Density-matrix bounds for MgNH as Mg–N–H bends, (4e, 5o)

The model geometry is Cs, with these bond lengths in Å: Mg–N 1.87; N–H 1.03. Angle: H–N–Mg 112°. From there the angle Mg–N–H is set to θ = 90°, 105°, 120°, 135°, 150°, 165° and 180°. At each point H is the Coulomb Hamiltonian of 4 electrons in the 5 natural orbitals of a ¹A′ CASSCF/cc-pVDZ solution, with 8 inner orbitals (7 a′, 1 a″) kept full. This finite model is defined by its integrals in double precision, and its lower bounds say nothing about the continuum.

Orbitals at 105° (Cs labels; main atomic weights; outer means beyond the valence shells):
1 (a″): N 2pπ
2 (a′): σ(Mg–N); N 2p 46%, Mg 3s 44%
3 (a′): σ*(Mg–N); N 2p 50%, Mg 3s 37%
4 (a″): π*(Mg–N); Mg 3p 62%, N 2p 10%, non-valence 28%
5 (a′): outer N p

E(θ) is H's lowest singlet eigenvalue, in millihartree (mEh) from −254.489 hartree. The correlation energy will mean its depth below Φ, the closed-shell determinant of these orbitals with most weight in that state (or the lowest, where none has any). How do the lower bounds hold up along this path, and do MP2 or coupled cluster fall below them?

Energy bounds are rounded outwards (lower ones down, upper ones up), and MP2, CCSD and CCSD(T) energies towards E. The bounds' gaps, and the percentages that follow, come from the printed numbers.

⟨H⟩ is linear in the one- and two-electron density matrices (the moments), so its minimum under conditions that every state obeys is a lower bound, here certified in interval arithmetic. The minimizing moments are called the optimum. With annihilators a, occupations n = a†a and their total N, ⟨B†B⟩ ≥ 0 for any linear combination B of monomials aa (D), a†a† (Q) or a†a (G). For aaa (T1) or a†aa (T2), the three-electron terms cancel in ⟨B†B + BB†⟩ ≥ 0. The moments are spin-invariant, and obey the sum rules ⟨X(N − 4)⟩ = ⟨XS_z⟩ = 0 for X = 1 or a†a.

Full CI gives the trial state Ψ (¹A′), which is numerically exact, so the gaps below are the lower bounds' own slack.
θ | natural occupations | weight of Φ | correlation energy | E ≤
90° | 1.96 1.64 0.35 0.04 0.01 | 0.80 | 108 | −104.448
105° | 1.96 1.61 0.39 0.04 0.01 | 0.79 | 110 | −110.308
120° | 1.96 1.55 0.45 0.03 0.01 | 0.76 | 115 | −113.481
135° | 1.97 1.46 0.54 0.03 0.01 | 0.72 | 122 | −114.939
150° | 1.97 1.33 0.66 0.03 0.01 | 0.66 | 133 | −115.260
165° | 1.97 1.18 0.82 0.03 0.01 | 0.58 | 148 | −115.050
180° | 1.97 1.00 0.99 0.02 0.01 | < 0.01 | 278 | −114.895
At 180°, Φ's low weight depends on the choice of orbitals: Ψ's leading configuration has two open shells, and mixing those gives a closed-shell determinant with at least half that configuration's weight.
At 165° and 180°, Φ is a poor reference. It may lie well above the Hartree–Fock determinant, which would make the relative gaps there look smaller.

Lower bounds, with each gap as a share of the correlation energy:
θ | DQ | DQG | DQG+T1 | DQG+T1+T2
90° | −321 (201%) | −110.61 (5.7%) | −108.39 (3.7%) | −104.702 (0.24%)
105° | −321 (192%) | −116.23 (5.4%) | −114.13 (3.5%) | −110.534 (0.21%)
120° | −317 (177%) | −119.05 (4.8%) | −117.12 (3.2%) | −113.666 (0.16%)
135° | −312.4 (162%) | −120.22 (4.3%) | −118.38 (2.8%) | −115.087 (0.12%)
150° | −309.4 (146%) | −120.44 (3.9%) | −118.63 (2.5%) | −115.382 (0.092%)
165° | −308.0 (130%) | −120.28 (3.5%) | −118.56 (2.4%) | −115.151 (0.068%)
180° | −307.6 (69%) | −120.17 (1.9%) | −118.52 (1.3%) | −114.981 (0.031%)
mean seconds | 0.03 | 0.05 | 0.08 | 0.2

Next is the DQG optimum, uncertified. An eigenvalue is the least value of a condition's mean square over B with coefficients of norm 1 (– if above −10⁻⁵). At 150°, 165° and 180° another singlet is so close that the optimum may resemble a mixture of states.
θ | DQG gap | largest difference from Ψ's occupations | T1 eigenvalue | T2 eigenvalue | gap closed by T1
90° | 6.162 | 0.087 | −0.0082 | −0.011 | 36%
105° | 5.922 | 0.092 | −0.0068 | −0.0099 | 35%
120° | 5.569 | 0.10 | −0.0056 | −0.0095 | 35%
135° | 5.281 | 0.13 | −0.0053 | −0.0096 | 35%
150° | 5.18 | 0.16 | −0.0054 | −0.010 | 35%
165° | 5.23 | 0.20 | −0.0050 | −0.0084 | 33%
180° | 5.275 | 0.22 | −0.0044 | −0.0079 | 31%

At 90°, where the DQG gap is largest in mEh, Ψ has the leading weights |22000⟩ 0.804, |20200⟩ 0.164, |11110⟩ 0.013 (digits are occupations of that point's natural orbitals, in order). The DQG optimum violates T2, for example on orbitals 1 [N 2pπ], 2 [σ(Mg–N)] and 4 [π*(Mg–N)]. Take B₁ = a†₄↓a₄↑a₁↑ and B₂ = a†₂↓a₂↑a₁↑ (braces are anticommutators).
rounded mean of | Ψ | DQG
{B₁†, B₁} = n₁↑n₄↑(1−n₄↓) + (1−n₁↑)(1−n₄↑)n₄↓ = n₄↓ + n₁↑n₄↑ − n₁↑n₄↓ − n₄↑n₄↓ | 0.0028 | 0.0021
{B₂†, B₂} = n₁↑n₂↑(1−n₂↓) + (1−n₁↑)(1−n₂↑)n₂↓ | 0.0028 | −0.0003
{B₁†, B₂} = [n₁↑ + (1−n₁↑)]a†₂↓a†₄↑a₄↓a₂↑ = a†₂↓a†₄↑a₄↓a₂↑ | 0.0025 | 0.0047
The last column's −0.0003 for B₂ is already impossible, and the cross term makes it worse. For B = B₁ − B₂, ⟨B†B + BB†⟩ = 0.0021 − 0.0003 − 2×0.0047 = −0.0076, against 0.0006 in Ψ. Alone, this 2×2 block gives E ≥ −110.26, closing 5.7% of the gap.

That optimum also violates T1, for example on orbitals 1 [N 2pπ], 2 [σ(Mg–N)] and 4 [π*(Mg–N)]. Take B₁ = a₄↑a₂↓a₂↑ and B₂ = a₄↑a₁↓a₁↑.
rounded mean of | Ψ | DQG
{B₁†, B₁} = n₂↑n₂↓n₄↑ + (1−n₂↑)(1−n₂↓)(1−n₄↑) = 1 − n₂↑ − n₂↓ − n₄↑ + n₂↑n₂↓ + n₂↑n₄↑ + n₂↓n₄↑ | 0.174 | 0.166
{B₂†, B₂} = n₁↑n₁↓n₄↑ + (1−n₁↑)(1−n₁↓)(1−n₄↑) | 0.002 | −0.001
{B₁†, B₂} = [n₄↑ + (1−n₄↑)]a†₂↑a†₂↓a₁↓a₁↑ = a†₂↑a†₂↓a₁↓a₁↑ | 0.015 | 0.023
The last column's −0.001 for B₂ is already impossible, and the cross term makes it worse. For B = B₁ − 5B₂, ⟨B†B + BB†⟩ = 0.166 − 25×0.001 − 10×0.023 = −0.089, against 0.074 in Ψ. Alone, this 2×2 block gives E ≥ −110.54, closing 1.1% of the gap.

At 105°, Ψ has the leading weights |22000⟩ 0.789, |20200⟩ 0.182, |11110⟩ 0.011. The DQG optimum violates T2, for example on orbitals 1 [N 2pπ], 2 [σ(Mg–N)] and 4 [π*(Mg–N)]. Take B₁ = a†₄↓a₄↑a₁↑ and B₂ = a†₂↓a₂↑a₁↑.
rounded mean of | Ψ | DQG
{B₁†, B₁} = n₁↑n₄↑(1−n₄↓) + (1−n₁↑)(1−n₄↑)n₄↓ = n₄↓ + n₁↑n₄↑ − n₁↑n₄↓ − n₄↑n₄↓ | 0.0023 | 0.0015
{B₂†, B₂} = n₁↑n₂↑(1−n₂↓) + (1−n₁↑)(1−n₂↑)n₂↓ | 0.0025 | −0.0001
{B₁†, B₂} = [n₁↑ + (1−n₁↑)]a†₂↓a†₄↑a₄↓a₂↑ = a†₂↓a†₄↑a₄↓a₂↑ | 0.0022 | 0.0042
The last column's −0.0001 for B₂ is already impossible, and the cross term makes it worse. For B = B₁ − B₂, ⟨B†B + BB†⟩ = 0.0015 − 0.0001 − 2×0.0042 = −0.0070, against 0.0004 in Ψ. Alone, this 2×2 block gives E ≥ −115.95, closing 4.7% of the gap.

That optimum also violates T1, for example on orbitals 1 [N 2pπ], 2 [σ(Mg–N)] and 4 [π*(Mg–N)]. Take B₁ = a₄↑a₂↓a₂↑ and B₂ = a₄↑a₁↓a₁↑.
rounded mean of | Ψ | DQG
{B₁†, B₁} = n₂↑n₂↓n₄↑ + (1−n₂↑)(1−n₂↓)(1−n₄↑) = 1 − n₂↑ − n₂↓ − n₄↑ + n₂↑n₂↓ + n₂↑n₄↑ + n₂↓n₄↑ | 0.1912 | 0.1800
{B₂†, B₂} = n₁↑n₁↓n₄↑ + (1−n₁↑)(1−n₁↓)(1−n₄↑) | 0.0013 | 0.0000
{B₁†, B₂} = [n₄↑ + (1−n₄↑)]a†₂↑a†₂↓a₁↓a₁↑ = a†₂↑a†₂↓a₁↓a₁↑ | 0.0140 | 0.0235
In the last column B₂ has a mean square of about zero, which by Cauchy–Schwarz leaves no room for such a cross term. For B = B₁ − 5B₂, ⟨B†B + BB†⟩ = 0.1800 + 25×0.0000 − 10×0.0235 = −0.0550, against 0.0837 in Ψ. Alone, this 2×2 block gives E ≥ −116.18, closing 0.8% of the gap.

At 180°, Ψ has the leading weights |21100⟩ 0.984, |01120⟩ 0.0085, |11011⟩ 0.0065. The DQG optimum violates T2, for example on orbitals 1 [N 2pπ], 2 [on Mg] and 3 [N 2pπ]. For B = a†₂↓a₃↑a₁↑, {B†, B} = n₁↑(1−n₂↓)n₃↑ + (1−n₁↑)n₂↓(1−n₃↑) = n₂↓ − n₁↑n₂↓ + n₁↑n₃↑ − n₂↓n₃↑ has the mean 0.001 in Ψ, but −0.005 in that optimum. Alone, this inequality, the better of two tried, gives E ≥ −119.59, closing 11% of the gap.

MP2, CCSD (iterated from the CISD amplitudes) and CCSD(T) are floating-point values for the same H, on the restricted Hartree–Fock solution that Φ relaxes to. A value below a lower bound is marked with the first rung that shows it. A – means that the method was not run, the reference being too poor, or did not converge. Unmarked values lie above E.
θ | HOMO–LUMO gap (hartree) | MP2 | CCSD | CCSD(T)
90° | 0.28 | −77.8 | −100.8 | −103.70
105° | 0.27 | −81.9 | −106.5 | −109.64
120° | 0.26 | −81.4 | −109.4 | −112.99
135° | 0.24 | −77.2 | −110.5 | −114.789
150° | 0.22 | −69.7 | −110.3 | −115.77 < DQG+T1+T2
165° | 0.20 | −59.3 | −109.5 | −116.88 < DQG+T1+T2
180° | – | – | – | –
CCSD(T) is below this H's exact energy at 150° and 165°, at 165° by at least −115.151 − (−116.88) = 1.729 mEh (1.2% of the correlation energy).

One point's lower bound and another's upper bound enclose E(180°) − E(150°), which the trial energies put at 0.365.
conditions | at least | at most | width over that
DQG | −120.17 − (−115.260) = −4.91 | −114.895 − (−120.44) = 5.545 | 2864%
DQG+T1 | −118.52 − (−115.260) = −3.26 | −114.895 − (−118.63) = 3.735 | 1916%
DQG+T1+T2 | −114.981 − (−115.260) = 0.279 | −114.895 − (−115.382) = 0.487 | 57%
DQG+T1+T2 proves that 150° is the lowest of these points in this orbital space, whereas DQG+T1 cannot rule out 120°, 135°, 165° or 180°. That order need not hold for the real molecule.